Weighted clusters for the transverse-field Ising ferromagnet on the rectangular lattice, J = (−1, −0.5), h = 1.5

Spins 1/2 with Pauli matrices X, Y, Z sit on the infinite rectangular lattice (a square lattice of coupled chains). Its 2D cell has one site (A), and A(1,0) is A shifted by (1,0) cells. Each cell's two bonds form two symmetry classes:
class 1, J₁ = −1: A–A(1,0) (making chains)
class 2, J₂ = −0.5: A–A(0,1) (making chains)
H = Σ J ZᵢZⱼ − h Σ Xᵢ counts each bond once, with h = 1.5. Bound the ground-state energy per site, e.

Bounds are rounded outwards (lower ones down, upper ones up), and a tiny safety margin can shift even round values. Unless stated otherwise, gaps and percentages come from the printed numbers.

Let z₁, z₂ be the means of ⟨ZZ⟩ over each class and x that of ⟨X⟩ over the sites. Then e = −z₁ − 0.5 z₂ − 1.5 x. A site's X term anticommutes with its half of its bonds, of norm 1.5. Their squares add, so e ≥ −√(1.5² + 1.5²) ≥ −2.1214.

Any state bounds e from above. These repeat a unit along the given cell vectors, perhaps with commuting or disjoint gates on top, so that interval arithmetic can evaluate them on the infinite lattice.
optimized unit | repeated by | e ≤
one unentangled spin | (1,0) (0,1) | −1.875 + 10⁻⁶
one spin with 2 commuting gates exp(−iθSᶻSᶻ), one a bond, in local axes | (1,0) (0,1) | −1.8843
one 16-site cluster | (3,2) (2,−4) | −1.8828
one 16-site cluster joined by four 4-site gates | (3,2) (2,−4) | −1.8850

For Anderson's cluster bound, spread one cell's total couplings, −1 for z₁, −0.5 for z₂ and −1.5 for x, over the matching terms in a cluster, to make an operator W. Averaged over its symmetry copies, ⟨W⟩ = e in the ground state, so e ≥ λ for its lowest eigenvalue λ. The weights can be tuned, and other terms added with weights that cancel over equivalent places, since neither changes that average. These are six of 43 clusters tried with tuned weights, each the best trade-off of bound and simplicity in its size range, except IV, picked as a weaker contrast:
I, A with its four neighbours: A, A(0,1), A(0,−1), A(1,0), A(−1,0)
II, A with its four neighbours and two further sites: A, A(0,1), A(0,−1), A(1,0), A(−1,0), A(2,0), A(−2,0)
III, a class-1 bond with its six neighbours: A, A(1,0), A(−1,0), A(2,0), A(0,1), A(0,−1), A(1,1), A(1,−1)
IV, a class-1 bond with four of its six neighbours and four further sites: A, A(1,0), A(0,1), A(0,−1), A(1,1), A(1,−1), A(0,2), A(0,−2), A(1,2), A(1,−2)
V, A with its four neighbours and six further sites: A, A(0,1), A(0,−1), A(1,0), A(−1,0), A(2,0), A(−2,0), A(1,1), A(1,−1), A(−1,1), A(−1,−1)
VI, a square with its eight neighbours: A, A(1,0), A(1,1), A(0,1), A(−1,0), A(2,0), A(−1,1), A(2,1), A(0,−1), A(1,−1), A(0,2), A(1,2)

The table has certified lower bounds on e, with the number of free weights in brackets. The gap is from a row's best bound to the best trial state's energy, relative to that energy's magnitude, 1.8850.
cluster | sites | bonds by class | equal weights | tuned weights | added pair terms | added three-site terms | gap | seconds
I | 5 | 2+2 | −2.0353 | −1.9224 (2) | none free | none free | 2.0% | 0.1
II | 7 | 4+2 | −1.9863 | −1.9039 (4) | −1.9026 (9) | −1.9025 (23) | 0.93% | 0.4
III | 8 | 5+4 | −1.9511 | −1.8981 (4) | −1.8952 (11) | −1.8950 (41) | 0.53% | 1
IV | 10 | 5+8 | −1.9336 | −1.9212 (5) | −1.9212 (20) | −1.9212 (118) | 1.9% | 2
V | 11 | 8+6 | −1.9376 | −1.8907 (7) | −1.8883 (31) | −1.8881 (187) | 0.16% | 46
VI | 12 | 8+8 | −1.9313 | −1.8902 (6) | −1.8875 (29) | not run | 0.13% | 6
On VI, tuned weights close 89% of the gap from −1.9313 and added pair terms 5.8%. The 8 sites of III beat the 10 of IV by 0.0262.

Number the sites of V from 1 to 11. Each row's terms share its weight evenly.
for | terms | equal weight | mean in a ground state of that W | tuned weight
z₁ | 1–4, 1–5 | −0.25 | 0.815 | −0.56
z₁ | 2–8, 2–10, 3–9, 3–11 | −0.5 | 0.696 | −0.23
z₁ | 4–6, 5–7 | −0.25 | 0.586 | −0.21
z₂ | 1–2, 1–3 | −1/6 | 0.779 | −0.28
z₂ | 4–8, 4–9, 5–10, 5–11 | −1/3 | 0.690 | −0.22
x | 1 | −3/22 | 0.396 | −0.43
x | 2, 3 | −3/11 | 0.510 | −0.26
x | 4, 5 | −3/11 | 0.455 | −0.49
x | 6, 7 | −3/11 | 0.790 | −0.1
x | 8, 9, 10, 11 | −6/11 | 0.637 | −0.22
Equal weights let x be 0.396 on site 1 but 0.790 on the equivalent site 6. Tuning gives these two terms the weights −0.43 and −0.050, and both means become 0.551 in a mixture of the tuned W's lowest states. With these rounded weights, interval Cholesky factorization proves W ≥ −1.8907, so e ≥ −1.8907.

That optimum still tells apart operators that the lattice makes equivalent. Added terms equalize the sets (a), (b) and (c) in turn, each the best of up to four tried, using six of the 24 further free weights.
set | added terms | mean just before its turn | weight
(a) | Y₁Y₄, Y₁Y₅ | −0.105 | −0.044
(a) | Y₂Y₈, Y₃Y₉, Y₂Y₁₀, Y₃Y₁₁ | −0.083 | 0.053
(a) | Y₄Y₆, Y₅Y₇ | −0.090 | −0.009
(b) | Z₁Z₈, Z₁Z₉, Z₁Z₁₀, Z₁Z₁₁ | 0.686 | −0.179
(b) | Z₂Z₄, Z₃Z₄, Z₂Z₅, Z₃Z₅ | 0.689 | −0.018
(b) | Z₇Z₁₀, Z₇Z₁₁, Z₆Z₈, Z₆Z₉ | 0.702 | 0.197
(c) | Y₁Y₈, Y₁Y₉, Y₁Y₁₀, Y₁Y₁₁ | −0.013 | −0.037
(c) | Y₂Y₄, Y₃Y₄, Y₂Y₅, Y₃Y₅ | −0.013 | −0.01
(c) | Y₇Y₁₀, Y₇Y₁₁, Y₆Y₈, Y₆Y₉ | 0.006 | 0.047
The ten earlier weights are now −0.79, 0.048, −0.258, −0.261, −0.239, −0.629, −0.117, −0.657, −0.017, −0.08. With this rounding, W ≥ −1.8886, so e ≥ −1.8886, a gain of 0.0021. With unrounded weights, the three steps bring 52%, 21% and 26% of the gain (99% in all, owing to rounding). The table's −1.8883 comes from a separate certificate, with all 31 free weights tuned to seven decimals.

The best lower bound is the table's entry for VI with added pair terms, whose certificate isn't printed. So −1.8875 ≤ e ≤ −1.8850, which is 0.0100 to 0.0125 below the unentangled state's −1.875. Quantum Monte Carlo on 900 sites at temperature 1/10 gives an uncertified −1.8852 ± 0.0005.
uncertified mean | optimum of cluster VI | best trial state | difference × coefficient in e
z₁ | 0.7224 | 0.7335 | −0.0111
z₂ | 0.7050 | 0.7201 | −0.0076
x | 0.5417 | 0.5277 | 0.0210
The last column adds up to 0.0023, which differs from cluster VI's gap of 0.0025 owing to rounding.

Retuning cluster V, without added terms, at other values of h gives these bounds, beside its uncertified means:
h | e ≥ | z₁ | z₂ | x
0 | −1.5001 | 1.00 | 1.00 | 0.00
0.5 | −1.5419 | 0.97 | 0.97 | 0.17
1 | −1.6692 | 0.88 | 0.88 | 0.34
2 | −2.2282 | 0.45 | 0.40 | 0.79
2.5 | −2.6572 | 0.28 | 0.22 | 0.91
3.5 | −3.6004 | 0.17 | 0.11 | 0.97
Used as a trial state at another h, the original ground state has energy e + (−x)(h − 1.5), which can't be below that row's bound. Since e ≤ −1.8850, h = 2 gives x ≤ (−2.2282 + 1.8850)/(−0.5) ≤ 0.687 and h = 1 gives x ≥ (−1.6692 + 1.8850)/0.5 ≥ 0.431.